Local energies for atoms coupled to cavities on two tetrahedra that share an edge

The bonds ⟨ij⟩ are 1–2, 1–3, 1–4, 2–3, 2–4, 3–4, 3–5, 3–6, 4–5, 4–6, 5–6. N bosonic excitations hop by −Σ t(bᵢ†bⱼ + bⱼ†bᵢ). On sites 1, 2, 5 and 6 a two-level atom holds at most one, at energy δ, and elsewhere a cavity holds any number, at energy 0. Enclose the lowest eigenvalue E₀ for
  (a) N = 3; t = 1; δ = 1
  (b) N = 3; t = 3; δ = 4

Bounds are rounded outwards (lower ones down, upper ones up). Percentages come from the rounded numbers as printed.

(a) Use the symmetric wavefunction ψ of the N positions, labelled by the sites' occupations. A hop from a site with n bosons then carries a factor n. No off-diagonal element is positive, so by Perron–Frobenius some ground state is nonnegative and has every symmetry. Up to the site permutations (1 5 2 6), (1 2) and (3 4), the amplitudes (with their weights) are ψ₁ on 111000 (24), ψ₂ on 110010 (24), ψ₃ on 102000 (24), ψ₄ on 101100 (24), ψ₅ on 101010 (48), ψ₆ on 003000 (2), ψ₇ on 002100 (6). The weight w counts the configurations that share an amplitude, times N!/Π nᵢ!. H is symmetric for the squared norm Σ wψ², and ⟨H⟩ = Σ wψ(Hψ)/Σ wψ². On the amplitudes, H acts as
  (Hψ)₁ = ψ₁ − 2ψ₂ − 2ψ₃ − 2ψ₄
  (Hψ)₂ = −2ψ₁ + 2ψ₂ − 4ψ₅
  (Hψ)₃ = −2ψ₁ − 2ψ₄ − 4ψ₅ − ψ₆ − ψ₇
  (Hψ)₄ = −2ψ₁ − 2ψ₃ − 4ψ₅ − 2ψ₇
  (Hψ)₅ = −2ψ₂ − 2ψ₃ − 2ψ₄ − ψ₅
  (Hψ)₆ = −12ψ₃ − 3ψ₇
  (Hψ)₇ = −4ψ₃ − 8ψ₄ − ψ₆ − 2ψ₇
The row sums are −5, −4, −10, −10, −7, −15, −15, so E₀ ≥ −15 (Gershgorin).

For any positive ψ, the lowest level is a weighted average of the entry-by-entry ratios Hψ/ψ, as the overlap of ψ with that nonnegative ground state shows. So the least ratio is a lower bound (Barta), while ⟨H⟩ is an upper bound. ψ = (2, 1, 3, 3, 2, 6, 6) gives Hψ = (−12, −10, −30, −30, −16, −54, −54), with ratios −6, −10, −10, −10, −8, −9, −9. The least gives E₀ ≥ −10, and ⟨H⟩ = (−576 − 240 − 2160 − 2160 − 1536 − 648 − 1944)/(96 + 24 + 216 + 216 + 192 + 72 + 216) = −386/43 ≤ −8.9767.

ψ = (5, 4, 10, 10, 6, 19, 19) gives Hψ = (−43, −26, −92, −92, −54, −177, −177), with ratios of about −8.6, −6.5, −9.2, −9.2, −9, −9.32, −9.32. The least gives E₀ ≥ −177/19 ≥ −9.3158, and ⟨H⟩ = (−5160 − 2496 − 22080 − 22080 − 15552 − 6726 − 20178)/(600 + 384 + 2400 + 2400 + 1728 + 722 + 2166) = −2946/325 ≤ −9.0646.

ψ = (14, 9, 30, 30, 17, 59, 59) gives Hψ = (−124, −78, −274, −274, −155, −537, −537), with ratios of about −8.86, −8.67, −9.13, −9.13, −9.12, −9.10, −9.10. The least gives E₀ ≥ −137/15 ≥ −9.1334, and ⟨H⟩ = (−41664 − 16848 − 197280 − 197280 − 126480 − 63366 − 190098)/(4704 + 1944 + 21600 + 21600 + 13872 + 6962 + 20886) ≤ −9.0972.

Hence −9.1334 ≤ E₀ ≤ −9.0972, a gap of 0.40% of the trial energy's depth below the best unsymmetrized configuration (at 0). Numerically (uncertified) E₀ ≈ −9.0981, so the lower bound has 98% of the slack.

(b) Now
  (Hψ)₁ = 5ψ₁ − 6ψ₂ − 6ψ₃ − 6ψ₄
  (Hψ)₂ = −6ψ₁ + 9ψ₂ − 12ψ₅
  (Hψ)₃ = −6ψ₁ + ψ₃ − 6ψ₄ − 12ψ₅ − 3ψ₆ − 3ψ₇
  (Hψ)₄ = −6ψ₁ − 6ψ₃ + ψ₄ − 12ψ₅ − 6ψ₇
  (Hψ)₅ = −6ψ₂ − 6ψ₃ − 6ψ₄ − ψ₅
  (Hψ)₆ = −36ψ₃ − 9ψ₇
  (Hψ)₇ = −12ψ₃ − 24ψ₄ − 3ψ₆ − 6ψ₇
The row sums are −13, −9, −29, −29, −19, −45, −45, so E₀ ≥ −45.

ψ = (2, 1, 3, 3, 2, 6, 6) gives Hψ = (−32, −27, −87, −87, −44, −162, −162), with ratios −16, −27, −29, −29, −22, −27, −27. The least gives E₀ ≥ −29, and ⟨H⟩ = (−1536 − 648 − 6264 − 6264 − 4224 − 1944 − 5832)/(96 + 24 + 216 + 216 + 192 + 72 + 216) = −1113/43 ≤ −25.8837.

ψ = (3, 2, 7, 7, 4, 14, 14) gives Hψ = (−81, −48, −185, −185, −100, −378, −378), with ratios of about −27, −24, −26.43, −26.43, −25, −27, −27. The least gives E₀ ≥ −27, and ⟨H⟩ = (−5832 − 2304 − 31080 − 31080 − 19200 − 10584 − 31752)/(216 + 96 + 1176 + 1176 + 768 + 392 + 1176) = −26.3664.

ψ = (19, 11, 43, 43, 23, 89, 89) gives Hψ = (−487, −291, −1139, −1139, −605, −2349, −2349), with ratios of about −25.63, −26.45, −26.49, −26.49, −26.30, −26.39, −26.39. The least gives E₀ ≥ −1139/43 ≥ −26.4884, and ⟨H⟩ = (−222072 − 76824 − 1175448 − 1175448 − 667920 − 418122 − 1254366)/(8664 + 2904 + 44376 + 44376 + 25392 + 15842 + 47526) ≤ −26.3920.

Hence −26.4884 ≤ E₀ ≤ −26.3920, a gap of 0.37% of the trial energy's depth below the best unsymmetrized configuration (at 0). Numerically E₀ ≈ −26.3929, so the lower bound has over 99% of the slack.